Is there a bond in the 14qδ state of LiH³⁺?

An electron in ℝ³ has H = −½Δ − 3/r_A − 1/r_B in atomic units, with A and B fixed R apart. In ξ = (r_A+r_B)/R and η = (r_B−r_A)/R, the level that becomes 14q in the united atom, 14qδ, has axial angular momentum m = 2, one node in ξ and 10 nodes in η. With its energy E(R), does W = E + 3/R have a well, or dip under its limit at infinite R?

Bounds are rounded outwards (lower ones down, upper ones up), with the well's depth rounded down and distances after "good to" up. The percentage comes from the printed numbers.

The levels 4dδ, 5fδ, … differ only in η nodes and never cross. At large R the first 10 go to A's n = 4 to 12 and B's n = 4, so 14qδ ends at −9/338 on A, with n = 13 and parabolic numbers n₁ = 1, n₂ = 9. There W ≈ −0.02663 + 2/R − 52/R² − 2028/R³ (uncertified), which repels at long range through the charges 1 and 2 of the fragments.

With E = −2p²/R², 2r_Ar_B(H−E) is the sum of X = −∂(ξ²−1)∂ + 4/(ξ²−1) + p²(ξ²−1) − 4Rξ on ξ > 1 and Y = −∂(1−η²)∂ + 4/(1−η²) + p²(1−η²) − 2Rη on |η| < 1. X's second eigenvalue α and Y's eleventh β grow with p and cancel at the level, so 14qδ lies above a trial energy exactly when α + β > 0 there. On Laguerre and Legendre series, X and Y are diagonal plus a sum of squares. Dropping the squares beyond a cut gives exact floors under α and β, and zeroing the coefficients beyond it gives ceilings.
An uncertified scan of the curve suggests three distances, and their energies the trial value W = −0.02, where p² = 1.5R + 0.01R²:
R = 100, p² ≈ 250.00: α ≥ −302 and β ≥ 318, so α + β ≥ 16.
R = 150, p² ≈ 450.00: α ≤ −455.0 and β ≤ 454.9, so α + β ≤ −0.1.
R = 200, p² ≈ 700.00: α ≥ −607.14 and β ≥ 607.36, so α + β ≥ 0.22.
So W is under −0.02 at 150 but above it at 100 and 200, and has a minimum between. Shorter cuts at N Laguerre and L Legendre terms show how many that takes:
N | L | W(100) ≥ | W(150) ≤ | W(200) ≥ | well? | time
3 | 20 | −0.024912 | −0.016778 | −0.075469 | undecided | 20 ms
3 | 23 | −0.021795 | −0.018664 | −0.044306 | undecided | 20 ms
3 | 26 | −0.021595 | −0.019791 | −0.032465 | undecided | 20 ms
4 | 29 | −0.017601 | −0.020008 | −0.023128 | undecided | 20 ms
5 | 32 | −0.016977 | −0.020023 | −0.019980 | yes | 20 ms
6 | 32 | −0.016956 | −0.020023 | −0.019978 | yes | 20 ms

Closer triples narrow it. W(150) is at least 0.00021 under W(140) and 2.1×10⁻⁵ under W(160). W(146) is at least 2.9×10⁻⁵ under W(144) and 2.3×10⁻⁶ under W(148). W(146.2) is at least 1.4×10⁻⁷ under W(146) and 2.2×10⁻⁹ under W(146.4). So a minimum lies within 0.2 of 146.2, where W ≤ −0.0200314.

Here are more enclosures along 14qδ. The kinetic energy T, and W's slope, which the virial theorem gives as −(W+T)/R from unrounded values, are uncertified.
R | E | W + 9/338 | T | slope
88 | [−0.04851, −0.04850] | [0.01220, 0.01222] | 0.0391 | −0.00028
120 | [−0.04381, −0.04380] | [0.00781, 0.00783] | 0.0255 | −5.6×10⁻⁵
150 | [−0.040024, −0.040023] | [0.006603, 0.006605] | 0.0196 | 2.5×10⁻⁶
180 | [−0.036650, −0.036649] | [0.006643, 0.006645] | 0.0199 | 5.3×10⁻⁷
213 | [−0.034062, −0.034061] | [0.006649, 0.006651] | 0.0200 | 3×10⁻⁹
230 | [−0.033021, −0.033020] | [0.006649, 0.006651] | 0.0200 | −7.2×10⁻⁸
370 | [−0.02976, −0.02975] | [0.00497, 0.00499] | 0.0261 | −1.2×10⁻⁵

To cover the gaps between these points, note that the product RE falls as R grows, with slope −T. So a floor under E at R keeps W ≥ −0.02008 inwards as far as (RE + 3)/(−0.02008):
E(213) ≥ −0.03407 gives RW ≥ −4.25691, good to 212.
E(212) ≥ −0.03413 gives RW ≥ −4.23556, good to 211.
E(211) ≥ −0.0342 gives RW ≥ −4.2162, good to 210.
E(210) ≥ −0.03427 gives RW ≥ −4.1967, good to 209.
E(209) ≥ −0.03434 gives RW ≥ −4.17706, good to 208.03.
E(208.03) ≥ −0.0344 gives RW ≥ −4.156232, good to 207.
E(207) ≥ −0.03447 gives RW ≥ −4.13529, good to 206.
E(206) ≥ −0.03454 gives RW ≥ −4.11524, good to 205.
E(205) ≥ −0.03462 gives RW ≥ −4.0971, good to 204.04.
E(204.04) ≥ −0.03468 gives RW ≥ −4.0761072, good to 203.
In all, 113 steps reach 0, the shortest 0.34 long at R = 147. W ≥ −0.02004 takes 248 steps (7.1 s). W ≥ −0.020033 takes 457 steps (10 s).

So the least W for R ≤ 213 is in [−0.020033, −0.0200314], a gap of 2.9% of the depth 5.48×10⁻⁵ that comes next. Leaving the well outwards costs at least 5.48×10⁻⁵ hartree, as W(213) ≥ −0.0199766. Its bottom is at least 0.0065 above −9/338, so this well is only metastable.